H in a harmonic well and in an electric field of 0.03, m = 1: a lower bound from the local energy, built term by term

An electron moves at distance r from a nucleus of charge 1 fixed at the origin. A harmonic trap centred on the origin has frequency 0.06 along z and 0 across. An electric field of 0.03 is parallel to z. E is the lowest level with angular momentum 1 about the z axis. In atomic units
  H = −∇²/2 + V, with V = −1/r + 3z/100 + 9z²/5000.
A large variational calculation gives E ≈ −0.1686779 (computed). The task is to prove a lower bound without a basis set.

The configurations are |z| ≤ r. The lowest state is unique and has no nodes beyond those that its symmetry forces, so it is χ times a function of r and z, where χ = x + iy. As ∇²χ = 0, ∇²(χf) = χΔf, where Δf = ∇²f + 2∇χ·∇f/χ. Then
  |∇r|² = 1, |∇z|² = 1, ∇r·∇z = z/r, Δr = 4/r, Δz = 0.

The local energy of φ = χ exp(−S) is
  W = Hφ/φ = V + ΔS/2 − |∇S|²/2.
For any state ψ of this form, integration by parts gives ⟨ψ|H − W|ψ⟩ = ∫|∇ψ − ψ∇φ/φ|²/2 ≥ 0, so E ≥ inf W (Barta's inequality). Here S must be finite inside the region. It may have cusps, but no kink across a surface, which would add a delta function to W. W is concave in the coefficients of S, so optimizing them is a convex problem with one constraint for each configuration, and only a few constraints are active. Adding a multiple of f to S changes W at the rate Δf/2 − ∇S·∇f. It can raise the best bound by at most its coefficient times the sum of these rates, weighted by the active constraints' Lagrange multipliers. Limits are for ε → 0⁺. Where W diverges, the constraint is that its leading coefficient is not negative, and the rates are those of that coefficient. The rates use the printed coefficients. Multipliers and optimized values are only computed. The multipliers add up to 1, apart from those where W diverges, and negligible ones are left out. “Proved” means that W ≥ the bound, with its denominators cleared, was verified rigorously for all configurations by Bernstein subdivision. Proved bounds are rounded down, and the gaps and their percentages come from the bounds and E as printed.

Start with S = αr + βz, for which
  W = (2α − 1)/r − α²/2 − β²/2 − αβz/r + 3z/100 + 9z²/5000.
With β = 0 and α = 0.5, E ≥ −0.251 is proved, which leaves a gap of 0.082 to the computed E.
At the optimum, the active constraints are:
  (1) r = 1/ε + 8, z = −8 (far away, at 90° to +z): W → −α²/2 − β²/2 − 78/625, multiplier 1
  (2) r = ε, z = 0 (at the origin, at 90° to +z): εW → 2α − 1, multiplier 0.25
Constraint (1) lies on r = 1/ε + ℓ, z = −ℓ for some ℓ, where
  W → −α²/2 − β²/2 − 3ℓ/100 + 9ℓ²/5000.

Each new term comes from a scan of simple ones, with constants sized from the variational wave function. Every candidate in turn is added, with all the coefficients roughly optimized, and one is picked by how much of the gap it closes, with a penalty for a long Δf. The other candidates shown are sampled afterwards, favouring those that gain, but leaving out any that beat it or nearly tie. Pairs of the candidates shown are tried too, though some may be skipped. A pair is kept only if it looks clearly better than those tried that include the term picked and have no tiny coefficient. The search also tries dropping a term that it added earlier, or changing any constant in it. These tries are reported only when they are adopted.

Round 1. About 45 candidates are tried for a term γf, including these:
  f = ln(10 + r), Δf = 4/(r(10 + r)) − 1/(10 + r)².
  f = z²/(3 + r), Δf = 2/(3 + r) − 8z²/(r(3 + r)²) + 2z²/(3 + r)³.
  f = z²/(300 + r²), Δf = 2/(300 + r²) − 18z²/(300 + r²)² + 8r²z²/(300 + r²)³.
  f = 1/(10 + r + z), Δf = −40/(r(10 + r + z)³).
  f = r²/(3 + r), Δf = 10/(3 + r) − 8r/(3 + r)² + 2r²/(3 + r)³.
With all the coefficients optimized again:
  f | rates at (1), (2) | weighted sum | best γ | bound
  ln(10 + r) | 0, 0.2 | 0.05 | 4.5 | −0.191
  z²/(3 + r) | 0, 0 | 0 | no gain (meaning under about 1% of what is left to gain)
  z²/(300 + r²) | 0, 0 | 0 | no gain
  1/(10 + r + z) | 0, −0.02 | −0.005 | −14 | −0.216
  r²/(3 + r) | −0.5, 0 | −0.5 | −0.61 | −0.189
Keep r²/(3 + r), so that S = αr + βz + γr²/(3 + r).
With γ = −0.6, β = 0.16 and α = 0.91, E ≥ −0.19 is proved, which leaves a gap of 0.021.
At the optimum, the active constraints are:
  (1) r = 10, z = −6.7 (at 132° to +z): multiplier 0.92
  (2) r = 1.8, z = 1.8 (along +z): multiplier 0.08
Constraint (2) lies on r = ℓ, z = ℓ for some ℓ, where
  W = (2α − 1)/ℓ + 3ℓ/100 + 9ℓ²/5000 + 5γ/(3 + ℓ) − 4γℓ/(3 + ℓ)² + γℓ²/(3 + ℓ)³ − (α + β + 2γℓ/(3 + ℓ) − γℓ²/(3 + ℓ)²)²/2.

Round 2. About 40 candidates are tried for a term δf, including these:
  f = ln(10 + z²), Δf = 2/(10 + z²) − 4z²/(10 + z²)².
  f = ln(5 + r − z), Δf = 4/(r(5 + r − z)) − 2/(5 + r − z)² + 2z/(r(5 + r − z)²).
  f = z²/(30 + r²), Δf = 2/(30 + r²) − 18z²/(30 + r²)² + 8r²z²/(30 + r²)³.
  f = z²/(100 + r²), Δf = 2/(100 + r²) − 18z²/(100 + r²)² + 8r²z²/(100 + r²)³.
With all the coefficients optimized again:
  f | rates at (1), (2) | weighted sum | best δ | bound
  ln(10 + z²) | −0.028, −0.15 | −0.038 | −0.12 | −0.1863
  ln(5 + r − z) | −0.0083, 0.22 | 0.010 | 0.26 | −0.1874
  z²/(30 + r²) | −0.0027, −0.064 | −0.0076 | −0.18 | −0.1880
  z²/(100 + r²) | −0.0022, −0.017 | −0.0034 | −0.41 | −0.1881
Keep ln(10 + z²), so that S = αr + βz + γr²/(3 + r) + δ ln(10 + z²).
With δ = −0.1, γ = −0.6, β = 0.16 and α = 0.9, E ≥ −0.1872 is proved, which leaves a gap of 0.019.
At the optimum, the active constraints are:
  (1) r = 11.4, z = −6.9 (at 127° to +z): multiplier 0.87
  (2) r = 2.6, z = −0.3 (at 97° to +z): multiplier 0.13

Round 3. About 40 candidates are tried for a term ηf, including these:
  f = z², Δf = 2.
  f = z³/(30 + r)³, Δf = 6z/(30 + r)³ − 30z³/(r(30 + r)⁴) + 12z³/(30 + r)⁵.
  f = 1/(10 + r + z).
  f = 1/(3 + r + z), Δf = −12/(r(3 + r + z)³).
  f = rz, Δf = 6z/r. It makes ε²W → −η²/2 at r = 1/ε, z = 0, so η = 0.
  f = ln(20 + r − z), Δf = 4/(r(20 + r − z)) − 2/(20 + r − z)² + 2z/(r(20 + r − z)²).
  f = z³/r, Δf = 6z/r − 8z³/r³.
With all the coefficients optimized again:
  f | rates at (1), (2) | weighted sum | best η | bound
  z² | 0.82, 1.1 | 0.86 | 0.0055 | −0.1837
  z³/(30 + r)³ | −0.00021, −0.000027 | −0.00019 | −9.7 | −0.1854
  1/(10 + r + z) | 0.00038, −0.00040 | 0.00028 | 1.0 | −0.1861
  1/(3 + r + z) | 0.0023, 0.0046 | 0.0026 | 0.13 | −0.1860
  ln(20 + r − z) | −0.00247, 0.0165 | −0.0000039 | no gain
  z³/r | −1.3, −0.35 | −1.2 | −0.0011 | −0.1856
Keep z², so that S = αr + βz + γr²/(3 + r) + δ ln(10 + z²) + ηz².
With η = 0.006, δ = −0.17, γ = −0.6, β = 0.19 and α = 0.93, E ≥ −0.1845 is proved, which leaves a gap of 0.016.
At the optimum, the active constraints are:
  (1) r = 11.5, z = −7.5 (at 131° to +z): multiplier 0.734
  (2) r = 2.6, z = 0.2 (at 86° to +z): multiplier 0.26
  (3) r = 2, z = 2 (along +z): multiplier 0.006

Round 4. Try other constants in the term ln(10 + z²), written as ln(k + z²):
  k = 2: −0.1867
  k = 5: −0.1852
  k = 30: −0.1800
  k = 50: −0.1785
Keep k = 50, so that S = αr + βz + γr²/(3 + r) + δ ln(50 + z²) + ηz².
With η = 0.013, δ = −1.1, γ = −0.6, β = 0.182 and α = 0.94, E ≥ −0.179 is proved, which leaves a gap of 0.010.
At the optimum, the active constraints are:
  (1) r = 14, z = −6.7 (at 119° to +z): multiplier 0.47
  (2) r = 2.81, z = −0.15 (at 93° to +z): multiplier 0.36
  (3) r = 9.6, z = −9.6 (along −z): multiplier 0.17
Constraint (3) lies on r = ℓ, z = −ℓ for some ℓ, where
  W = (2α − 1)/ℓ + η − 3ℓ/100 + 9ℓ²/5000 + 5γ/(3 + ℓ) − 4γℓ/(3 + ℓ)² + γℓ²/(3 + ℓ)³ + δ/(50 + ℓ²) − 2δℓ²/(50 + ℓ²)² − (α − β + 2ηℓ + 2γℓ/(3 + ℓ) − γℓ²/(3 + ℓ)² + 2δℓ/(50 + ℓ²))²/2.

Round 5. About 40 candidates are tried for a term ζf, including these:
  f = z³/r.
  f = ln(10 + z²).
  f = r²/(10 + r), Δf = 10/(10 + r) − 8r/(10 + r)² + 2r²/(10 + r)³.
  f = ln(20 + r² − z²), Δf = 8/(20 + r² − z²) − 4r²/(20 + r² − z²)² + 4z²/(20 + r² − z²)².
  f = ln(5 + r − z).
  f = rz. It makes ε²W → −ζ²/2 at r = 1/ε, z = 0, so ζ = 0.
With all the coefficients optimized again:
  f | rates at (1), (2), (3) | weighted sum | best ζ | bound
  z³/r | −1.3, −0.16, 6.6 | 0.45 | 0.0012 | −0.1782
  ln(10 + z²) | −0.014, 0.10, −0.063 | 0.019 | 0.068 | −0.1775
  r²/(10 + r) | −0.107, 0.134, −0.0494 | −0.010 | −0.25 | −0.1770
  ln(20 + r² − z²) | −0.032, 0.023, 0.2 | 0.027 | 0.016 | −0.1783
  ln(5 + r − z) | −0.0079, 0.031, −0.019 | 0.0042 | 1.6 | −0.1746
Keep ln(5 + r − z), so that S = αr + βz + γr²/(3 + r) + δ ln(50 + z²) + ηz² + ζ ln(5 + r − z).
With ζ = 1.6, η = 0.018, δ = −0.6, γ = −0.1, β = 0.417 and α = 0.364, E ≥ −0.1748 is proved, which leaves a gap of 0.0061.
At the optimum, the active constraints are:
  (1) r = 8.4, z = −8.4 (along −z): multiplier 0.49
  (2) r = 3, z = −0.4 (at 98° to +z): multiplier 0.21
  (3) r = 19.4, z = −5.4 (at 106° to +z): multiplier 0.17
  (4) r = 1/ε + 5, z = −5 (far away, at 90° to +z): W → −α²/2 − αγ − β²/2 + 2βδ/15 + 10βη − γ²/2 − 2δ²/225 − 4δη/3 − 50η² + δ/225 + η − 21/200, multiplier 0.13

Round 6. The term r²/(3 + r) now adds little, as the others alone can reach −0.1748.
Drop it, so that S = αr + βz + δ ln(50 + z²) + ηz² + ζ ln(5 + r − z).
With ζ = 1.7, η = 0.018, δ = −0.4, β = 0.45 and α = 0.26, E ≥ −0.1751 is proved, which leaves a gap of 0.0064.
At the optimum, the active constraints are:
  (1) r = 8.3, z = −8.3 (along −z): multiplier 0.55
  (2) r = 1/ε + 5, z = −5 (far away, at 90° to +z): W → −α²/2 − β²/2 + 2βδ/15 + 10βη − 2δ²/225 − 4δη/3 − 50η² + δ/225 + η − 21/200, multiplier 0.27
  (3) r = 2.8, z = −0.4 (at 98° to +z): multiplier 0.18

Round 7. About 35 candidates are tried for a term γf, including these:
  f = z³/(10 + r)³, Δf = 6z/(10 + r)³ − 30z³/(r(10 + r)⁴) + 12z³/(10 + r)⁵.
  f = r²/(30 + r), Δf = 10/(30 + r) − 8r/(30 + r)² + 2r²/(30 + r)³.
  f = z³/r.
  f = z²/(30 + r), Δf = 2/(30 + r) − 8z²/(r(30 + r)²) + 2z²/(30 + r)³.
  f = z³/(30 + r)³.
  f = ln(200 + r² − z²), Δf = 8/(200 + r² − z²) − 4r²/(200 + r² − z²)² + 4z²/(200 + r² − z²)².
With all the coefficients optimized again:
  f | rates at (1), (2), (3) | weighted sum | best γ | bound
  z³/(10 + r)³ | 0.0074, 0, −0.00060 | 0.0040 | 2.1 | −0.1721
  r²/(30 + r) | 0.028, −0.26, 0.071 | −0.042 | −0.034 | −0.1744
  z³/r | 4.5, 0, −0.45 | 2.4 | 0.0026 | −0.1723
  z²/(30 + r) | −0.077, 0, 0.034 | −0.036 | −0.47 | −0.1727
  z³/(30 + r)³ | 0.00060, 0, −0.000036 | 0.00032 | 18 | −0.1721
  ln(200 + r² − z²) | 0.02, 0, 0.0066 | 0.012 | 1.3 | −0.1718
Keep ln(200 + r² − z²), so that S = αr + βz + δ ln(50 + z²) + ηz² + ζ ln(5 + r − z) + γ ln(200 + r² − z²).
With γ = 1.3, ζ = 2.9, η = 0.027, δ = −0.25, β = 0.575 and α = 0.123, E ≥ −0.172 is proved, which leaves a gap of 0.0033.

So far, S = 0.123r + 0.575z − 0.25 ln(50 + z²) + 0.027z² + 2.9 ln(5 + r − z) + 1.3 ln(200 + r² − z²)
gives E ≥ −0.172. The gap is 4.0% of the first one. Optimized, all the terms give −0.1718, and leaving out one that was added earlier would give:
  without ln(50 + z²): −0.1731
  without z²: −0.190
  without ln(5 + r − z): −0.238

The search went further. Those steps are left out, as each gained little or was not proved, but they did lead to a better bound. The best one proved is E ≥ −0.1715, which leaves a gap of 0.0028, and comes from
  S = 0.152r + 0.5524z − 0.37 ln(50 + z²) + 0.026z² + 2.6 ln(5 + r − z) + ln(200 + r² − z²) + 0.03 ln(10 + z²).